The 4pπ level of SiF²²⁺ at R = 1 bohr

An electron in ℝ³ has H = −½Δ − 14/r_A − 9/r_B in atomic units, with A and B fixed 1 apart. In ξ = r_A+r_B and η = r_B−r_A, 4pπ has axial angular momentum m = 1, 2 nodes in ξ and no node in η. We enclose the 4pπ eigenvalue E.

Bounds are rounded outwards (lower ones down, upper ones up). Gaps and percentages come from the printed numbers, unless stated otherwise.

At R = 0 the level is the 4p state of charge 23, at −529/32. At large R, 4pπ becomes A's n = 4 parabolic state with n₁ = 2, n₂ = 0, at −49/8.

With E = −2p², 2r_Ar_B(H−E) splits into
X = −∂(ξ²−1)∂ + 1/(ξ²−1) + p²(ξ²−1) − 23ξ on ξ > 1 and Y = −∂(1−η²)∂ + 1/(1−η²) + p²(1−η²) − 5η on |η| < 1.
Let α be X's third eigenvalue, and β Y's lowest. Both grow with p, and they cancel at the p of 4pπ. So any p and λ with α ≥ λ ≥ −β prove E ≥ −2p², and the reverse inequalities prove the reverse.

For a lower bound take p = 2.36 and λ = −4.35, and put ν = 23/2p = 575/118 and x = 4.72(ξ−1). Expand in Laguerre functions, f = √x e^(−x/2) Σ cₖLₖ⁽¹⁾(x), whose squared norms go as the binomials C(k+1,1). X is the diagonal 9.44(k+1) − ν(ν−1) − 23, plus D†D with D = x d/dx + x/2 − 457/118, minus 2.36/(x+9.44). D†D is a sum of squares that link neighbouring k. The last term is −1/4 plus more squares, since f²x/(x+9.44) is the minimum of (f−d)² + xd²/9.44 over a second series d with coefficients dₖ. Dropping the squares that reach k ≥ 4 can only lower X + 4.35. It leaves a diagonal tail ≥ 9.42 and this form, exact in the proof and rounded here:
−28.33c₀² − 37.78c₁² − 28.36c₂² − 0.04837c₃² + (3.373c₀ + 2c₁)² + 2(2.373c₁ + 3c₂)² + 3(1.373c₂ + 4c₃)² + 0.25(c₀ − d₀)² + 0.5(c₁ − d₁)² + 0.75(c₂ − d₂)² + (c₃ − d₃)² + 0.05297(d₀ − d₁)² + 0.1589(d₁ − d₂)² + 0.3178(d₂ − d₃)².
Gaussian elimination, here and below on the exact form, gives the pivots 0.303 (d₀), −16.9 (c₀), 0.703 (d₁), −19.7 (c₁), 1.19 (d₂), 5.75 (c₂), 1.22 (d₃), 1.61 (c₃). Each negative one counts an eigenvalue under λ, and with 2 negative pivots, α ≥ −4.35.

On series Σ (2l+1)uₗPₗ⁽¹⁾(η) of associated Legendre functions, Y − 4.35 has the form Σ C(l+1,2)[(2l+1)(l²+l−9.35)uₗ² + 5(l+2)(uₗ−uₗ₊₁)² + 5.5696(l+2)(l+3)(uₗ−uₗ₊₂)²/(2l+3)]. Dropping the squares that reach l ≥ 5 leaves a tail ≥ 20.65 and this symmetric 4×4 band matrix:
l | diagonal | to l+1 | to l+2 | pivot
1 | 6.317 | −15 | −13.37 | 6.32
2 | 72.49 | −60 | −47.74 | 36.9
3 | 334.7 | −150 | – | 78.1
4 | 1156 | – | – | 170
With no negative pivot, β ≥ 4.35 and E ≥ −2(2.36)² ≥ −11.14.

For an upper bound keep every square, but set the coefficients with k ≥ 4 or l ≥ 5 to zero, which can only raise α and β. At p = 2.34, λ = −4.7 and ν = 575/117, X + 4.7 gives
−28.43c₀² − 38.14c₁² − 29.12c₂² − 1.392c₃² + (3.415c₀ + 2c₁)² + 2(2.415c₁ + 3c₂)² + 3(1.415c₂ + 4c₃)² + 4(0.4145c₃)² + 0.25(c₀ − d₀)² + 0.5(c₁ − d₁)² + 0.75(c₂ − d₂)² + (c₃ − d₃)² + 0.05342(d₀ − d₁)² + 0.1603(d₁ − d₂)² + 0.3205(d₂ − d₃)² + 0.5342d₃²,
with pivots 0.303 (d₀), −16.7 (c₀), 0.704 (d₁), −19.6 (c₁), 1.20 (d₂), 5.77 (c₂), 1.76 (d₃), −1.73 (c₃), so α < −4.7. Y − 4.7 gives Σ C(l+1,2)[(2l+1)(l²+l−9.7)uₗ² + 5(l+2)(uₗ−uₗ₊₁)² + 5.4756(l+2)(l+3)(uₗ−uₗ₊₂)²/(2l+3)], which is about −1.9 at (u₁, u₂, u₃, u₄) = (11, 3, 1, 0). So β < 4.7 and E < −10.95.

Keeping N Laguerre and L Legendre terms, and tuning p, gives these bounds on E. The spreads are the distances between the two bounds on α, and on β, at the true p.
N | L | α spread | β spread | lower | upper | gap/(−E) | time
0 | 0 | – | – | −18.7 | none | – | 6 ms
4 | 2 | 0.02 | 5 | −13.2 | −10.8 | 22% | 8 ms
4 | 4 | 0.02 | 0.2 | −11.113 | −11.017 | 0.87% | 7 ms
4 | 6 | 0.02 | 0.0008 | −11.0278 | −11.0211 | 0.061% | 8 ms
5 | 6 | 0.0001 | 0.0008 | −11.02555 | −11.02520 | 0.0032% | 8 ms
6 | 8 | 4×10⁻⁶ | 8×10⁻⁷ | −11.0252414 | −11.0252394 | 1.8×10⁻⁵% | 6 ms
8 | 10 | 2×10⁻⁸ | 3×10⁻¹⁰ | −11.0252403247 | −11.0252403181 | 6.0×10⁻⁸% | 8 ms
The first row, with no squares, solves 12p + 11.5/p − 132.25/p² = 26.25. With long cuts but one whole group of squares omitted, the bound is −14.2 without D†D (29% too low), −12.7 without p²(1−η²) (15% too low), −12.3 without 5(1−η) (12% too low) and −11.053 without the differences of the dₖ (0.25% too low).

Uncertified, the eigenfunctions of X and Y for 4pπ have ⟨ξ⟩ = 2.162, ⟨ξ²⟩ = 5.839, ⟨η⟩ = 0.526 and ⟨η²⟩ = 0.383. So ⟨1/r_A⟩ = 2(2.162 + 0.526)/(5.839 − 0.383) = 0.985, ⟨1/r_B⟩ = 2(2.162 − 0.526)/(5.839 − 0.383) = 0.600. Their unrounded values give ⟨−½Δ⟩ = 8.17 and, by the virial theorem, dE/dR = 2.9.

Changing B's charge at R = 1, cuts that reach a gap of 0.01% before rounding give:
Z_B | p | N | L | E
0 | 1.8 | 5 | 7 | [−6.1251, −6.1249]
2.25 | 1.9 | 5 | 6 | [−7.2702, −7.2694]
4.5 | 2.1 | 4 | 6 | [−8.4651, −8.4645]
6.75 | 2.2 | 5 | 6 | [−9.7138, −9.7133]
9 | 2.3 | 5 | 6 | [−11.026, −11.025]
11.25 | 2.5 | 5 | 6 | [−12.428, −12.427]
13.5 | 2.6 | 5 | 5 | [−14.025, −14.023]